The saturation field of the extended Hubbard model on the two-leg ladder

Spin-½ electrons move on an infinite one-dimensional lattice with sites A and B in each cell. Each cell's bonds, with the far end's cell offset in brackets, are of two types:
  α (legs): A–A(1), B–B(1), with t = 1
  β (rungs): A–B, with t = 2
Each site has three bonds.

  H = Σ_bonds [−t T_ij + V n_i n_j] + Σ_sites U d_i,

with T_ij = Σ_σ (c†_iσ c_jσ + h.c.), n_i = n_i↑ + n_i↓ and d_i = n_i↑ n_i↓. Here V = −0.5 and U = 6. There is n = 1 electron per site. A field adds −ω times the total Sᶻ. What is the least ω = ω_c at which the state with all spins up is a ground state?

Bounds are rounded outwards (lower ones down, upper ones up), and Lanczos's values of Δ up. Percentages come from the printed bounds.

A lower bound on ω_c. The polarized state cannot hop, and is an eigenstate of H with energy −0.75 per site. If one flipped spin changes H by Δ, a dilute gas of them wins for ω < −Δ. Apply S⁻_A − S⁻_B, summed over the cells R with phase exp(ikR) at k = π. Lanczos's recursion from this state has the diagonal elements 0, 6.5, 6, 991/161, ≈5.8230 and squared couplings 24, 68/3, 644/51, ≈18.648. Numbers marked ≈ are rounded from exact fractions, which the later steps use. Two vectors give Δ = 3.25 − √(10.5625 + 24) ≤ −2.6289, and further ones −3.2741, −3.3898 and −3.4264.
A larger basis has every configuration, up to translation, that H reaches in a few steps from a flip within one site. With 96 of them, the lowest Δ is about −1.904 at k = 0, −2.021 at π/6, −2.327 at π/3, −2.722 at π/2, −3.091 at 2π/3, −3.349 at 5π/6 and −3.440 at π. At k = π the proved bounds are:
steps | configurations | ω_c is at least
1 | 8 | 2.6289
2 | 16 | 3.3061
3 | 24 | 3.4157
4 | 32 | 3.4355
6 | 48 | 3.4400
9 | 72 | 3.4402
Going on to 96 configurations adds nothing at this precision.
The flip can also fall apart. A hole at k = π changes H by at most −2.5000, and a distant down electron at k = 0 by at most 0.5000, so ω_c ≥ 2, which is no better.

An upper bound. Spread the terms of one cell of H − ωSᶻ − μ Σ n_i over equivalent places in a cluster operator h, or in several (I, II, …). The whole is then a positive sum of symmetric copies of these, so if all spins up is lowest in each, it is an exact ground state. The table has the least ω for which this was proved, with each type of term's total shared equally and with the shares optimized. In equal sharing, each of several clusters counts once for every symmetric copy that it has per cell. All sites are equivalent. Sites are named by position, so B1 is site B of cell 1.
row | sites | bonds | equal weights | optimized | excess over 3.4402 | seconds
(a) | A0 B0; A0 A1 | 1β; 1α | 8.823 | 5.086 | 48% | 0.1
(b) | A0 B0 A1 | 1α 1β | 5.146 | 4.447 | 29% | 0.1
(c) | A0 B0 A1 B1 | 2α 2β | 4.141 | 4.141 | 20% | 0.1
(d) | A0 A1 B1 A2 | 2α 1β | 6.454 | 4.104 | 19% | 0.1
(e) | A0 B0 A1 B1 A2 | 3α 2β | 4.726 | 3.893 | 13% | 0.5
(f) | A0 B0 A1 B1 A2 B2 | 4α 3β | 4.113 | 3.750 | 9.0% | 1
(g) | A0 B0 A1 B1 A2 B2 A3 | 5α 3β | 4.532 | 3.650 | 6.1% | 8

Row (a), with sites numbered from 1 as listed, has bonds β 12 in I and α 12 in II. At ω = 5.09 and μ = 0.307, take
  h on I = −2 T_12 + 6.499(d_1 + d_2)/2 − 0.5 n_1 n_2 − 0.515(n_1 + n_2)/2 − 5.089(Sᶻ_1 + Sᶻ_2)/2.
  h on II = −2 T_12 + 5.501(d_1 + d_2)/2 − n_1 n_2 − 0.099(n_1 + n_2)/2 − 5.091(Sᶻ_1 + Sᶻ_2)/2.
All spins up has −3.5595 and −3.6445. With Sᶻ lower by ½, 1, 3/2, … the lowest levels exceed that by about 0.03, 0.002, 2.57, 5.09 on I; 0.32, 0.003, 2.87, 5.09 on II. So ω_c ≤ 5.09. The table's 5.086 has a separate certificate, not shown, with less rounded coefficients.

Row (b) has bonds α 13, β 12. At ω = 4.45 and μ = 2.277, take
  h = −2 T_13 − 2 T_12 + 8.447 d_1 + 2.276 d_2 + 1.277 d_3 − n_1 n_3 − 0.5 n_1 n_2 − 3.241 n_1 − 1.156 n_2 − 0.157 n_3 − 4.449 Sᶻ_1 − 2.226 Sᶻ_2 − 2.225 Sᶻ_3.
All spins up has −10.504. The levels exceed that by about 0.07, 0.002, 0.93, 1.99, 6.21, 8.90. So ω_c ≤ 4.45. The table's 4.447 has a separate certificate.

Row (e) has bonds α 13 24 35, β 12 34. At ω = 3.9 and μ = 1.5, take
  h = −1.118 T_13 − 0.538 T_24 − 0.344 T_35 − 0.868 T_12 − 1.132 T_34 + 2.893 d_1 + 1.715 d_2 + 5.009 d_3 + 2.586 d_4 − 0.203 d_5 − 0.792 n_1 n_3 − 0.358 n_2 n_4 + 0.15 n_3 n_5 − 0.549 n_1 n_2 + 0.049 n_3 n_4 − 0.105 n_1 + 0.049 n_2 − 1.911 n_3 − 0.984 n_4 − 0.049 n_5 − 1.918 Sᶻ_1 − 1.394 Sᶻ_2 − 2.505 Sᶻ_3 − 1.669 Sᶻ_4 − 0.314 Sᶻ_5.
All spins up has −8.4. The levels exceed that by about 0.001, 0.003, 0.09, 0.33, 1.46, 1.75, 3.31, 3.81, 6.52, 7.80. So ω_c ≤ 3.9. The table's 3.893 has a separate certificate.

Row (f) has bonds α 13 24 35 46, β 12 34 56. At ω = 3.75 and μ = 1.375, take
  h = −2(T_13 + T_24 + T_35 + T_46)/4 − 0.011(T_12 + T_56)/2 − 1.989 T_34 + 2.375(d_1 + d_2 + d_5 + d_6)/4 + 9.625(d_3 + d_4)/2 − (n_1 n_3 + n_2 n_4 + n_3 n_5 + n_4 n_6)/4 + 0.655(n_1 n_2 + n_5 n_6)/2 − 1.155 n_3 n_4 − 1.332(n_1 + n_2 + n_5 + n_6)/4 − 1.418(n_3 + n_4)/2 − 1.67(Sᶻ_1 + Sᶻ_2 + Sᶻ_5 + Sᶻ_6)/4 − 5.83(Sᶻ_3 + Sᶻ_4)/2.
All spins up has −8. The levels exceed that by about 0.16, 0.0003, 0.28, 0.29, 0.62, 0.63, 0.97, 0.98, 2.04, 2.37, 6.08, 7.50. So ω_c ≤ 3.75.

Row (g) is best, and equal weights reach only 4.113. Result: 3.4402 ≤ ω_c ≤ 3.65. So no larger complex can lie more than 0.2098 per flip below the best of the trial states. The upper bound comes from row (g), by a separate certificate that is not shown.